He⁺ in a hard sphere with an electric field and a magnetic field

In atomic units and without spin, H = ½(p + A)² − 2/r + z, with A = 0.45(−y, x, 0), in the continuum ball r < 3, with ψ = 0 at its wall. Enclose E, the lowest level with L_z = −2. Levels are counted within that sector.

Bounds are rounded outwards (lower ones and floors down, upper ones up). Gaps come from the printed numbers.

Split off U = z + 0.10125(x² + y²), which is at least −3 in the ball. The rest, including 0.45L_z, separates, and local energies bound its first levels:
level | orbital | at least | with U = −3
1 | 3d | −0.179 | −3.179
2 | 4f | 0.786 | −2.214
3 | 5g | 1.850 | −1.150
4 | 4d | 2.308 | −0.692
5 | 6h | 3.031 | 0.031
6 | 5f | 3.873 | 0.873
7 | 7i | 4.337 | 1.337
8 | 6g | 5.540 | 2.540

Try f = r²(3 − r)Y(2, −2), where Y(ℓ, m) are normalized spherical harmonics with Condon–Shortley signs.
  zY(2, −2) = r[(√7/7)Y(3, −2)], and ⟨r⟩ = 21/10.
  (x² + y²)Y(2, −2) = r²[(6/7)Y(2, −2) − (2√3/21)Y(4, −2)], and ⟨r²⟩ = 252/55.
With ⟨½p²⟩ = 2 and ⟨1/r⟩ = 1/2, E ≤ 2 − 1 − 0.9 + 0.39764 ≤ 0.498, and the variance is 2.914. Temple's bound E ≥ ⟨H⟩ − variance/(ρ − ⟨H⟩) needs a floor ρ under level 2 but above ⟨H⟩, and −2.214 is too low.

To raise it, replace U by sU − 3(1 − s), so that every level rises with s. A floor ρ for one level then stays valid at larger s. There, each negative root of (H − ρ)v = μ(H − ρ)²v in a basis gives a floor ρ + 1/μ for one of the levels below (Lehmann). With 105 polynomials, and each s chosen beforehand from their Ritz values:
s | floor used | new floors, from level 1 | seconds, given the matrices
0.35 | 2.540 for level 8 | −2.087, −1.100, −0.018, 0.435, 1.173, 1.992, 2.485 | 0.005
0.45 | 2.485 for level 7 | −1.799, −0.794, 0.300, 0.748, 1.497, 2.306 | 0.004
0.65 | 2.306 for level 6 | −1.254, −0.198, 0.926, 1.363, 2.141 | 0.004
0.9 | 2.141 for level 5 | −0.624, 0.517, 1.688, 2.111 | 0.004
1 | 2.111 for level 4 | −0.387, 0.794, 1.985 | 0.004
With ρ = 0.794 as the floor for level 2, the single function f gives about 0.4976 − 2.914/0.2964, so E ≥ −9.4. Three orthogonal functions, each normalized, do better:
function | row of H | row of H² | coefficient
r²(3 − r)Y(2, −2) | 0.498, 1.109, 0.809 | 3.1615, 9.5566, 1.9537 | 15
r²(3 − r)(r − 21/10)Y(2, −2) | 1.109, 3.585, 0.293 | 9.5566, 37.1070, 3.5576 | −4
r³(3 − r)Y(3, −2) | 0.809, 0.293, 1.589 | 1.9537, 3.5576, 9.6316 | −2
That mixture has ⟨H⟩ ≈ −1.166/245 ≈ −0.005, ⟨H²⟩ ≈ 136.4835/245 ≈ 0.5571 and variance 0.557, so −0.71 ≤ E ≤ 0.00.

Lehmann's lower bound is Temple's for the best mixture. Here it and Ritz's upper bound use polynomials in r, x, y and z that vanish at the wall, and Δ ≈ 1.18 is the distance to level 2.
degree | functions | Lehmann from 0.794 | Ritz | gap/Δ | seconds, given the matrices
3 | 1 | −9.4 | 0.5 | 8.4 | 0.003
4 | 3 | −0.69 | −0.13 | 0.47 | 0.003
5 | 6 | −0.411 | −0.326 | 0.072 | 0.003
6 | 10 | −0.389 | −0.375 | 0.012 | 0.003
7 | 15 | −0.3868 | −0.3851 | 0.0014 | 0.003
9 | 28 | −0.386487 | −0.386448 | 3.3e-5 | 0.004
11 | 45 | −0.38645796 | −0.38645727 | 5.8e-7 | 0.005
The first floor, −2.214, is below E itself.

The best function has ⟨z⟩ ≈ −0.935 (f has 0) and ⟨x² + y²⟩ ≈ 2.66 (f has 3.93), and its largest weights are 0.6211 on Y(2, −2), 0.3056 on Y(3, −2), 0.0646 on Y(4, −2), 0.0080 on Y(5, −2) and 6.6e-4 on Y(6, −2) (uncertified).

Scaling the applied fields:
factor | steps in s | level 2's floor before | after | lower | upper
0.1 | 1 | 1.296 | 1.596 | 0.62917 | 0.62918
0.3 | 1 | 0.516 | 1.417 | 0.43173 | 0.43174
0.7 | 3 | −1.044 | 0.962 | −0.01317 | −0.01316
1 | 5 | −2.214 | 0.794 | −0.38646 | −0.38645
1.3 | 6 | −3.384 | 0.526 | −0.78869 | −0.78868